Bounds on the addition energy of a ring of 10 sites in the Hubbard model

The 10 sites have one orbital each, and the 10 bonds are 1–2–…–10 and 1–10. The Hamiltonian is H = −t Σ hᵢⱼ + U Σ nᵢ↑nᵢ↓, where hᵢⱼ = Σσ (c†ᵢσ cⱼσ + h.c.) hops along a bond. Here t = 1 and U = 2, so energies are in units of t.

E(N) is the lowest energy of this finite lattice model with N electrons and any spin. We bound Δ = E(7) + E(5) − 2E(6).

Bounds are rounded outwards (lower ones down, upper ones up). Differences and percentages come from the printed numbers.

The one-electron levels are ±2, ±1.618 (twice) and ±0.618 (twice), so six free electrons close a shell below a gap of 1.000.

energy | N = 5 | N = 6 | N = 7 | second difference
free electrons | −8.854 | −10.472 | −11.090 | 1.000
least interaction energy | 0 | 0 | 0 | 0
best determinant found (upper bounds) | −7.682 | −8.672 | −8.714 | 0.948
Lanczos vector (upper bounds) | −7.975 | −9.078 | −9.181 | 1.000

The Lanczos vectors have spins 1/2, 0 and 1/2. To prove Δ > 0, lower bounds on E(5) and E(7) must add up to more than 2×(−9.078) = −18.156. For each N we minimize ⟨H⟩ over moments for which ⟨A†B⟩ is a positive semidefinite matrix and ⟨A†(Σnᵢ − N)⟩ = 0, averaging over the 20 permutations of the sites that preserve H, and verify the dual solution in interval arithmetic. For N = 5 and 7 every multiplet has a member with total Sᶻ = ½, so that is fixed too. At odd N, operators that lead to an impossible sector are set to annihilate the state. Rung 0 draws A and B from 1, cᵢσ, nᵢ, nᵢ↑nᵢ↓, cᵢ↑cᵢ↓ and the spins Sᵢ, and each later rung adds a family, all together with adjoints, spin-rotated images and i ↔ j.

rung | added | most moments | seconds | E(5) ≥ | E(6) ≥ | E(7) ≥ | Δ ≥ | Δ ≤
0 | – | 53 | 0.2 | −8.855 | −10.473 | −11.091 | −1.790 | 3.790
1 | nᵢ↓cᵢ↑ on the 10 sites | 73 | 0.3 | −8.401 | −9.449 | −9.817 | −0.062 | 1.742
2 | Sᶻᵢcⱼ↑ + S⁻ᵢcⱼ↓ on the 10 bonds | 134 | 0.6 | −8.170 | −9.203 | −9.467 | 0.519 | 1.250
3 | Sᶻᵢcₖ↑ + S⁻ᵢcₖ↓ on the 10 pairs i, k two bonds apart | 231 | 1.1 | −8.139 | −9.160 | −9.405 | 0.612 | 1.164
4 | c†ᵢσ cⱼσ′ and cᵢσ cⱼσ′ on the 10 bonds | 321 | 1.7 | −8.130 | −9.159 | −9.401 | 0.625 | 1.162
5 | nᵢcⱼ↑ on the 10 bonds | 433 | 2.9 | −8.107 | −9.153 | −9.384 | 0.665 | 1.150
6 | c†ⱼ↓cᵢ↑cᵢ↓ on the 10 bonds | 572 | 4.3 | −8.076 | −9.128 | −9.355 | 0.725 | 1.100
7 | the spin-½ parts of c†cc, one factor per site, on the 10 connected triples | 1134 | 25 | −8.031 | −9.102 | −9.273 | 0.852 | 1.048

Rung 2 is the first to prove Δ > 0. By the last, six electrons are favoured over both 5 and 7 for every chemical potential between −9.078 + 8.031 = −1.047 and −9.273 + 9.078 = −0.195. The last brackets on the three energies are 0.056, 0.024 and 0.092 wide, which makes that on Δ 0.196 wide, or 20% of the trial states' |Δ|.

Rung 7 gives these bounds when it is told less about the sector.

rung 7 with | E(5) ≥ | E(6) ≥ | E(7) ≥ | Δ ≥ | Δ ≤
no condition on Sᶻ | −8.073 | −9.102 | −9.321 | 0.762 | 1.048
only ⟨Σnᵢ⟩ = N | −8.073 | −9.102 | −9.321 | 0.762 | 1.048

These are some of the last rung's uncertified moments, with the symmetry-averaged trial states' in brackets.

moment | N = 5 | N = 6 | N = 7
⟨n₁⟩ | 0.500 (0.500) | 0.600 (0.600) | 0.700 (0.700)
Σ⟨nᵢ↑nᵢ↓⟩ | 0.274 (0.311) | 0.504 (0.526) | 0.672 (0.737)

Around other electron numbers, rung 7 gives:

N | E(N) ≥ | E(N) ≤ | Δ ≥ | trial Δ | Δ ≤
2 | −3.897 | −3.895 | – | – | –
3 | −5.447 | −5.373 | −0.034 | 0.041 | 0.189
4 | −6.883 | −6.810 | 0.142 | 0.272 | 0.418
5 | −8.031 | −7.975 | −0.035 | 0.062 | 0.174
6 | −9.102 | −9.078 | 0.852 | 1.000 | 1.048
7 | −9.273 | −9.181 | −0.091 | 0.060 | 0.244
8 | −9.351 | −9.224 | 0.073 | 0.285 | 0.539
9 | −9.102 | −8.982 | −0.079 | 0.102 | 0.342
10 | −8.692 | −8.638 | – | – | –